Random springs in a harmonic two-sublattice honeycomb lattice: the zero-point energy

Atoms of mass 1 (A) and 2 (B) on the infinite two-sublattice honeycomb lattice (every bond joins an A to a B) have one displacement x each. An A site (1/2 of all) has 3 neighbours, and a B site has 3 neighbours. A bond costs ½K(x_i − x_j)², with K = 1. Independently, with probability 3/4, each bond has its stiffness multiplied by 4.
Bound the quantum ground-state energy per atom, e, with ħ = 1.

Bounds and ranges, including those in percent, are rounded outwards (lower ends down, upper ends up). Gaps and other percentages come from the printed bounds.

Let ξ = 1 or 4 be the factor on a bond's stiffness, so that ξ_k = ⟨ξᵏ⟩ = 13/4, 49/4, 193/4, 769/4. With D the force-constant matrix in mass-weighted coordinates, e = ½ tr √D per atom. This is 0.69934 to 0.69938 if every ξ = 1, and 1.39868 to 1.39875 if every ξ = 4. It is jointly concave in the ξ's and, as a trace norm, jointly convex in their square roots. By Jensen's inequality, the uniform crystal with ξ = 13/4 gives e ≤ 1.2609, and that with ξ = 49/16 = ⟨√ξ⟩² gives e ≥ 1.2238. The latter is also the energy of two pure domains, up to rounding.

At most μ₀ = 1 mode per atom can have ω > 0. The moments μ_k = tr Dᵏ per atom are sums over closed walks on the springs. Staying on one has the weight K(1/m_i + 1/m_j), and stepping to another at the same atom ±K/m. Using one bond j times brings a factor ξ_j:
μ₁ = (9/4)ξ₁ = 117/16
μ₂ = (27/8)ξ₂ + (15/4)ξ₁² = 5181/64
μ₃ = (81/16)ξ₃ + (135/8)ξ₁ξ₂ + (27/8)ξ₁³ = 528363/512
μ₄ = (243/32)ξ₄ + (135/4)ξ₁ξ₃ + (321/16)ξ₂² + (261/8)ξ₁²ξ₂ = 7159971/512

Now 2e sums ω over the modes, and μ_k sums ω²ᵏ. By Hölder's inequality, e ≤ ½√(μ₀μ₁) ≤ 1.3521 and e ≥ ½√(μ₁³/μ₂) ≥ 1.0988. Polynomials that are nonnegative for ω ≥ 0 and have no odd power beyond ω, summed over the modes, do better:
(ω − 1.5)²(ω − 3.5)²(ω² + 10ω + 30.25) = ω⁶ − 34.25ω⁴ + 576.4375ω² − 1312.5ω + 833.765625 ≥ 0, so 2625e ≤ 833.765625μ₀ + 576.4375μ₁ − 34.25μ₂ + μ₃, or e ≤ 1.2603.
ω(ω − 2)²(ω − 4)²(11ω³ + 132ω² + 556ω + 864) = 11ω⁸ − 456ω⁶ + 6576ω⁴ − 47360ω² + 55296ω ≥ 0, so 110592e ≥ 47360μ₁ − 6576μ₂ + 456μ₃ − 11μ₄, or e ≥ 1.1819.

Such polynomials with n double roots need the moments up to μ_2n, and the best roots are Gauss nodes. The moments are exact, from an expansion in the fluctuations of ξ with the listed number of terms.
n | μ_2n/μ_(2n−1) | terms | e ≥ | e ≤ | gap/upper bound | seconds from n − 1 to n
2 | 13.6 | 122 | 1.197 | 1.259 | 4.9% | 0.001
3 | 14.4 | 646 | 1.2244 | 1.2480 | 1.9% | 0.002
4 | 14.9 | 3214 | 1.2319 | 1.2443 | 1.0% | 0.006
5 | 15.2 | 15562 | 1.2362 | 1.2430 | 0.55% | 0.02
6 | 15.5 | 73696 | 1.2380 | 1.2424 | 0.35% | 0.2
8 | 15.8 | 1580026 | 1.23980 | 1.24175 | 0.16% | 7
In all, 1.23980 ≤ e ≤ 1.24175.

The random mixture lies 1.2% to 1.5% above two pure domains. At other probabilities, with n = 7:
probability | μ₁ | μ₂ | e ≥ | e ≤ | excess over domains
0.1 | 2.925 | 14.775 | 0.7741 | 0.7780 | 0.6% to 1.2%
0.25 | 3.9375 | 27.515625 | 0.8874 | 0.8917 | 1.5% to 2.1%
0.5 | 5.625 | 52.125 | 1.0688 | 1.0726 | 1.8% to 2.3%
0.9 | 8.325 | 100.275 | 1.33551 | 1.33776 | 0.5% to 0.7%